Weighted clusters for the spin-1/2 Heisenberg model in a field on a six-coordinated trigonal net, J = (1, 0.2, 1), h = 0.6

Spins 1/2 sit on an infinite six-coordinated trigonal net. Its 3D cell has three sites (A1 to A3), and A1(1,0,−1) is A1 shifted by (1,0,−1) cells. Each cell's nine bonds form three symmetry classes:
class 1, J₁ = 1: A1–A1(1,0,−1), A2–A2(0,1,−1), A3–A3(1,−1,0) (making chains)
class 2, J₂ = 0.2: A1–A2, A1–A3(−1,−1,−1), A2–A3 (making chains)
class 3, J₃ = 1: A1–A1(1,0,0), A2–A2(0,0,1), A3–A3(0,1,0) (making chains)
H = Σ J Sᵢ·Sⱼ − h Σ Sᶻᵢ counts each bond once, with h = 0.6 and ħ = 1. Bound the ground-state energy per site, e.

Bounds are rounded outwards (lower ones down, upper ones up). Gaps and percentages come from the printed numbers.

Let c₁, c₂, c₃ be the means of ⟨S·S⟩ over each class and m that of ⟨Sᶻ⟩ over the sites. Then e = c₁ + 0.2 c₂ + c₃ − 0.6 m. Let each bond take the field (3/22)|J| from each end. One bond splits by its total Sᶻ, with levels −0.75, 0.25, 5/44, 17/44 in classes 1 and 3; −0.15, 0.05, 1/44, 17/220 in class 2. Term by term, e ≥ −2 × 0.75 − 0.15 = −1.6500.

Any state bounds e from above. These repeat a unit along the given cell vectors, perhaps with commuting or disjoint gates on top, so that interval arithmetic can evaluate them on the infinite lattice.
optimized unit | repeated by | e ≤
twelve unentangled spins | (1,1,−1) (1,−1,1) (1,−1,−1) | −0.5232
twelve spins with 36 commuting gates exp(−iθSᶻSᶻ), one a bond, in local axes | (1,1,−1) (1,−1,1) (1,−1,−1) | −0.6567
one 12-site cluster | (1,1,−1) (1,−1,1) (1,−1,−1) | −0.6026
one 12-site cluster joined by three 4-site gates | (1,1,−1) (1,−1,1) (1,−1,−1) | −0.6753

For Anderson's cluster bound, spread one cell's total couplings, 3 for c₁, 0.6 for c₂, 3 for c₃ and −1.8 for m, over the matching terms in a cluster, to make an operator W. Averaged over its symmetry copies, ⟨W⟩ = 3e in the ground state, so e ≥ λ/3 for its lowest eigenvalue λ. The weights can be tuned, and other terms added with weights that cancel over equivalent places, since neither changes that average. These are six of 48 clusters tried with tuned weights, each the best trade-off of bound and simplicity in its size range, except V, picked as a weaker contrast:
I, a class-3 bond with four of its ten neighbours: A1, A1(1,0,0), A1(0,0,1), A1(−1,0,1), A2, A1(1,0,−1)
II, a class-1 bond with six of its ten neighbours: A1, A1(1,0,−1), A1(0,0,−1), A1(−1,0,0), A1(1,0,0), A1(2,0,−1), A2, A1(−1,0,1)
III, A1 with its six neighbours and three further sites: A1, A2, A3(−1,−1,−1), A1(−1,0,0), A1(1,0,0), A1(−1,0,1), A1(1,0,−1), A1(0,0,−1), A2(0,0,−1), A1(2,0,−1)
IV, a class-1 bond with nine of its ten neighbours and one further site: A1, A1(1,0,−1), A1(0,0,−1), A1(−1,0,0), A1(1,0,0), A1(2,0,−1), A2, A2(1,0,−1), A3(−1,−1,−1), A1(−1,0,1), A1(2,0,−2), A2(0,0,−1)
V, a hexagon with six of its 24 neighbours: A1, A2, A2(0,0,−1), A3(0,0,−1), A3(0,−1,−1), A1(1,0,0), A2(0,−1,0), A1(1,0,−1), A3(−1,0,−1), A1(0,0,−1), A2(0,−1,−1), A3(−1,−1,−1)
VI, A1 with its six neighbours and six further sites: A1, A2, A3(−1,−1,−1), A1(−1,0,0), A1(1,0,0), A1(−1,0,1), A1(1,0,−1), A1(0,0,−1), A2(0,0,−1), A1(0,0,1), A2(0,0,1), A1(−2,0,1), A1(2,0,−1)

The table has certified lower bounds on e, with the number of free weights in brackets. The gap is from a row's best bound to the best trial state's energy, relative to that energy's magnitude, 0.6753.
cluster | sites | bonds by class | equal weights | tuned weights | added pair terms | added three-site terms | gap | seconds
I | 6 | 3+1+2 | −1.0365 | −0.9173 (8) | −0.9153 (16) | −0.9113 (20) | 35% | 0.2
II | 8 | 4+1+4 | −0.9408 | −0.8013 (13) | −0.7981 (35) | −0.7937 (67) | 18% | 1
III | 10 | 4+3+5 | −0.9788 | −0.7880 (18) | −0.7680 (54) | −0.7620 (106) | 13% | 17
IV | 12 | 5+4+5 | −0.9465 | −0.7797 (22) | −0.7609 (84) | not run | 13% | 45
V | 12 | 3+6+6 | −1.0020 | −1.0019 (5) | −1.0014 (17) | −1.0014 (33) | 48% | 4
VI | 13 | 6+4+8 | −0.8866 | −0.7789 (27) | not run | not run | 15% | 12
On IV, tuned weights close 62% of the gap from −0.9465 and added pair terms 6.9%. The 10 sites of III beat the 12 of V by 0.2394.

Number the sites of II from 1 to 8. Each row's terms share its weight evenly.
for | terms | equal weight | mean in a ground state of that W | tuned weight
c₁ | 1–2 | 0.75 | −0.332 | 1.48
c₁ | 1–8 | 0.75 | −0.364 | 1.41
c₁ | 3–4 | 0.75 | −0.550 | 0.06
c₁ | 5–6 | 0.75 | −0.550 | 0.05
c₂ | 1–7 | 0.6 | −0.300 | 0.6
c₃ | 1–4 | 0.75 | −0.320 | 1.41
c₃ | 1–5 | 0.75 | −0.320 | 1.41
c₃ | 2–3 | 0.75 | −0.393 | 0.09
c₃ | 2–6 | 0.75 | −0.393 | 0.09
m | 1 | −0.225 | −0.234 | −0.99
m | 2 | −0.225 | 0.227 | −0.21
m | 3 | −0.225 | −0.163 | −0.03
m | 4 | −0.225 | 0.227 | −0.17
m | 5 | −0.225 | 0.227 | −0.17
m | 6 | −0.225 | −0.163 | −0.03
m | 7 | −0.225 | 0.455 | −0.05
m | 8 | −0.225 | 0.424 | −0.15
Equal weights let m be −0.234 on site 1 but 0.455 on the equivalent site 7. Tuning gives these two terms the weights −0.99 and −0.050, and both means become 0.049 in a mixture of the tuned W's lowest states. For total Sᶻ = −2, −1, 0, 1, 2, W's lowest levels are −2.2944, −2.3887, −2.4042, −2.4037, −2.3631, and no other sector goes below the least of them. With these rounded weights, interval Cholesky factorization proves W ≥ −2.4043, so e ≥ −0.8015. The table's −0.8013 comes from a separate certificate, with the weights tuned to seven decimals.

That optimum still tells apart operators that the lattice makes equivalent. Added terms equalize the set below, the best of up to four tried, using two of the 22 further free weights.
added terms | mean beforehand | weight
SˣSˣ + SʸSʸ on 1–6 | 0.187 | −0.13
SˣSˣ + SʸSʸ on 2–4 | 0.220 | 0.06
SˣSˣ + SʸSʸ on 5–8 | 0.229 | 0.07
The 17 earlier weights are now 1.48, 1.41, 0.06, 0.05, 0.6, 1.41, 1.41, 0.09, 0.09, −1, −0.21, −0.03, −0.17, −0.17, −0.03, −0.04, −0.15. With this rounding, W ≥ −2.3997, so e ≥ −0.7999, a gain of 0.0016. The table's −0.7981 comes from a separate certificate, with all 35 free weights tuned to seven decimals.

The best lower bound is the table's entry for IV with added pair terms, whose certificate isn't printed. So −0.7609 ≤ e ≤ −0.6753, which is 0.1521 to 0.2377 below the unentangled state's −0.5232. Diagonalizing 15 sites with periods (1,0,1) (1,−1,−1) (0,2,−1) gives an uncertified −0.3742, which the upper bound rules out for the infinite lattice.
uncertified mean | optimum of cluster IV | best trial state | difference × coefficient in e
c₁ | −0.3640 | −0.3216 | 0.0424
c₂ | −0.0511 | −0.0088 | 0.0085
c₃ | −0.3670 | −0.3216 | 0.0454
m | 0.0327 | 0.0508 | −0.0109
The last column adds up to 0.0854, which differs from cluster IV's gap of 0.0856 owing to rounding.

Retuning cluster IV, without added terms, at other values of h gives these bounds, beside its uncertified means:
h | e ≥ | c₁ | c₂ | c₃ | m
0 | −0.7679 | −0.37 | −0.14 | −0.37 | 0.00
0.2 | −0.7691 | −0.37 | −0.14 | −0.37 | 0.01
0.4 | −0.7730 | −0.37 | −0.15 | −0.37 | 0.03
0.8 | −0.7896 | −0.36 | −0.15 | −0.36 | 0.06
1 | −0.8030 | −0.35 | −0.15 | −0.35 | 0.08
1.4 | −0.8401 | −0.33 | −0.13 | −0.33 | 0.11
Used as a trial state at another h, the original ground state has energy e + (−m)(h − 0.6), which can't be below that row's bound. Since e ≤ −0.6753, h = 1.4 gives m ≤ (−0.8401 + 0.6753)/(−0.8) ≤ 0.206 and h = 0 gives m ≥ (−0.7679 + 0.6753)/0.6 ≥ −0.155.